Weighted clusters for the spin-1/2 Heisenberg model on a 1/6-depleted square lattice, J = (1, −0.4, 1, 1)

Spins 1/2 sit on an infinite square lattice with 1/6 of its sites removed. Its 2D cell has five sites (A1, A2, B1, B2, C), and B2(−1,0) is B2 shifted by (−1,0) cells. Each cell's eight bonds form four symmetry classes:
class 1, J₁ = 1: A1–B2, A1–B2(−1,0), A2–B1, A2–B1(−1,0) (making chains)
class 2, J₂ = −0.4: A1–A2 (making dimers)
class 3, J₃ = 1: A1–C(0,−1), A2–C (making three-site paths)
class 4, J₄ = 1: B1–B2 (making dimers)
H = Σ J Sᵢ·Sⱼ counts each bond once, with ħ = 1. Bound the ground-state energy per site, e.

Bounds are rounded outwards (lower ones down, upper ones up). Unless stated otherwise, gaps and percentages come from the printed numbers.

Let c₁, c₂, c₃, c₄ be the means of ⟨S·S⟩ over each class. Then e = 0.8 c₁ − 0.08 c₂ + 0.4 c₃ + 0.2 c₄. Adding angular momenta shows −c₂ ≥ −1/4 on a bond, 2c₃ ≥ −1 on a two-arm star (C, A2, A1(0,1)), 2c₁ + c₃ ≥ −5/4 on a three-arm star (A1, B2, B2(−1,0), C(0,−1)) and 2c₁ + c₄ ≥ −5/4 on a three-arm star (B1, A2, B2, A2(1,0)). Multiplying by 0.08, 0.1, 0.2 and 0.2 and summing gives e ≥ −0.6200.

Any state bounds e from above. These repeat a unit along the given cell vectors, perhaps with commuting or disjoint gates on top, so that interval arithmetic can evaluate them on the infinite lattice.
optimized unit | repeated by | e ≤
ten unentangled spins | (1,0) (0,2) | −0.33 + 10⁻⁶
ten spins with 16 commuting gates exp(−iθSᶻSᶻ), one a bond, in local axes | (1,0) (0,2) | −0.4834
two 10-site clusters | (2,0) (1,−2) | −0.4599
two 10-site clusters joined by five 4-site gates | (2,0) (1,−2) | −0.5019

For Anderson's cluster bound, spread one cell's total couplings, 4 for c₁, −0.4 for c₂, 2 for c₃ and 1 for c₄, over the matching terms in a cluster, to make an operator W. Averaged over its symmetry copies, ⟨W⟩ = 5e in the ground state, so e ≥ λ/5 for its lowest eigenvalue λ. The weights can be tuned, and other terms added with weights that cancel over equivalent places, since neither changes that average. These are six of 49 clusters tried with tuned weights, each the best trade-off of bound and simplicity in its size range, except V, picked as a weaker contrast:
I, a class-1 bond with four of its five neighbours and one further site: A1, B2, A2, B1, C(0,−1), B2(−1,0), A2(1,0)
II, a class-1 bond with its five neighbours and two further sites: A1, B2, A2, B1, C(0,−1), A1(1,0), B2(−1,0), A2(1,0), A2(0,−1)
III, a class-1 bond with its five neighbours and four further sites: A1, B2, A2, B1, C(0,−1), A1(1,0), B2(−1,0), A2(1,0), B1(−1,0), A2(0,−1), A1(−1,0)
IV, B1 with its three neighbours and nine further sites: B1, B2, A2, A2(1,0), C, C(1,0), A1(0,1), A1(1,1), B2(0,1), A1, A1(1,0), B1(1,0), B1(−1,0)
V, C with its two neighbours and ten further sites: C, A2, A1(0,1), A1, A2(0,1), B1, B1(−1,0), B2(0,1), B2(−1,1), B2, B1(0,1), B2(−1,0), B1(−1,1)
VI, a class-2 bond with its six neighbours and eight further sites: A1, A2, C, C(0,−1), A1(0,1), A2(0,−1), A1(0,−1), A2(0,1), B1, B2, B1(−1,0), B2(−1,0), A1(1,0), A1(−1,0), A2(1,0), A2(−1,0)

The table has certified lower bounds on e, with the number of free weights in brackets. The gap is from a row's best bound to the best trial state's energy, relative to that energy's magnitude, 0.5019.
cluster | sites | bonds by class | equal weights | tuned weights | added pair terms | added four-site terms | gap | seconds
I | 7 | 4+1+1+1 | −0.5949 | −0.5712 (3) | −0.5660 (7) | −0.5658 (14) | 13% | <0.1
II | 9 | 5+2+2+1 | −0.6107 | −0.5544 (6) | −0.5456 (14) | −0.5440 (60) | 8.4% | 0.8
III | 11 | 7+2+2+2 | −0.6026 | −0.5421 (9) | −0.5364 (31) | not run | 6.9% | 0.6
IV | 13 | 8+2+4+1 | −0.5707 | −0.5378 (4) | −0.5299 (13) | not run | 5.6% | 1
V | 13 | 8+2+2+4 | −0.5881 | −0.5588 (1) | −0.5588 (3) | not run | 11% | 0.5
VI | 16 | 8+5+4+2 | −0.5874 | −0.5355 (4) | −0.5325 (8) | not run | 6.1% | 18
On IV, tuned weights close 48% of the gap from −0.5707 and added pair terms 11%. The 11 sites of III beat the 13 of V by 0.0224.

Number the sites of IV from 1 to 13. Each row's terms share its weight evenly.
for | terms | equal weight | mean in a ground state of that W | tuned weight
c₁ | 1–3, 1–4 | 1 | −0.209 | 2.3
c₁ | 2–10, 2–11 | 1 | −0.326 | 0.67
c₁ | 3–13, 4–12 | 1 | −0.577 | 0.87
c₁ | 7–9, 8–9 | 1 | −0.422 | 0.16
c₂ | 3–10, 4–11 | −0.4 | −0.050 | −0.4
c₃ | 3–5, 4–6 | 1 | −0.325 | 1.49
c₃ | 5–7, 6–8 | 1 | −0.497 | 0.51
c₄ | 1–2 | 1 | −0.517 | 1
Equal weights let c₁ be −0.577 on 3–13 but −0.209 on the equivalent 1–3. Tuning gives these two terms the weights 0.44 and 1.2, and both means become −0.359 in a mixture of the tuned W's lowest states. For total Sᶻ = 1/2, 3/2, 5/2, 7/2, 9/2, W's lowest levels are −2.6887, −2.6887, −2.5469, −2.3472, −1.6391, and no other sector goes below the least of them. With these rounded weights, interval Cholesky factorization proves W ≥ −2.6887, so e ≥ −0.5378.

That optimum still tells apart operators that the lattice makes equivalent. Added terms equalize the sets (a), (b) and (c) in turn, each the best of up to four tried, using six of the nine further free weights.
set | added terms | mean just before its turn | weight
(a) | S·S on 1–7, 1–8 | −0.164 | −0.12
(a) | S·S on 3–9, 4–9 | −0.138 | 0.27
(a) | S·S on 7–13, 8–12 | −0.333 | −0.15
(b) | S·S on 3–4 | 0.160 | −0.16
(b) | S·S on 7–8 | 0.192 | 0.02
(b) | S·S on 10–11 | 0.245 | 0.14
(c) | S·S on 1–5, 1–6 | 0.187 | −0.47
(c) | S·S on 5–9, 6–9 | 0.198 | 0.17
(c) | S·S on 5–13, 6–12 | 0.199 | 0.3
The eight earlier weights are now 2.06, 0.79, 1.09, 0.06, −0.4, 1.59, 0.41, 1. With this rounding, W ≥ −2.6508, so e ≥ −0.5302, a gain of 0.0076. With unrounded weights, the three steps bring 67%, 26% and 7% of the gain. The table's −0.5299 comes from a separate certificate, with all 13 free weights tuned to seven decimals.

The best lower bound is the table's entry for IV with added pair terms, whose certificate isn't printed. So −0.5299 ≤ e ≤ −0.5019, which is 0.1719 to 0.1999 below the unentangled state's −0.33. Diagonalizing 20 sites with periods (2,0) (0,2) gives an uncertified −0.5262.
uncertified mean | optimum of cluster IV | best trial state | difference × coefficient in e
c₁ | −0.3484 | −0.3398 | 0.0069
c₂ | −0.0925 | −0.1032 | 0.0009
c₃ | −0.4453 | −0.4144 | 0.0124
c₄ | −0.4019 | −0.3634 | 0.0077
The last column adds up to 0.0279, which differs from cluster IV's gap of 0.0280 owing to rounding.

Retuning cluster IV, without added terms, at other values of J₃ gives these bounds, beside its uncertified means:
J₃ | e ≥ | c₁ | c₂ | c₃ | c₄
0.25 | −0.4188 | −0.43 | −0.11 | −0.28 | −0.28
0.5 | −0.4528 | −0.40 | −0.10 | −0.39 | −0.34
0.75 | −0.4938 | −0.37 | −0.10 | −0.43 | −0.37
1.25 | −0.5833 | −0.35 | −0.09 | −0.46 | −0.40
1.5 | −0.6297 | −0.34 | −0.08 | −0.47 | −0.41
2 | −0.7243 | −0.33 | −0.08 | −0.48 | −0.43
Used as a trial state at another J₃, the original ground state has energy e + (0.4 c₃)(J₃ − 1), which can't be below that row's bound. Since e ≤ −0.5019, J₃ = 2 gives c₃ ≥ (−0.7243 + 0.5019)/0.4 ≥ −0.556 and J₃ = 0.25 gives c₃ ≤ (−0.4188 + 0.5019)/(−0.3) ≤ −0.277.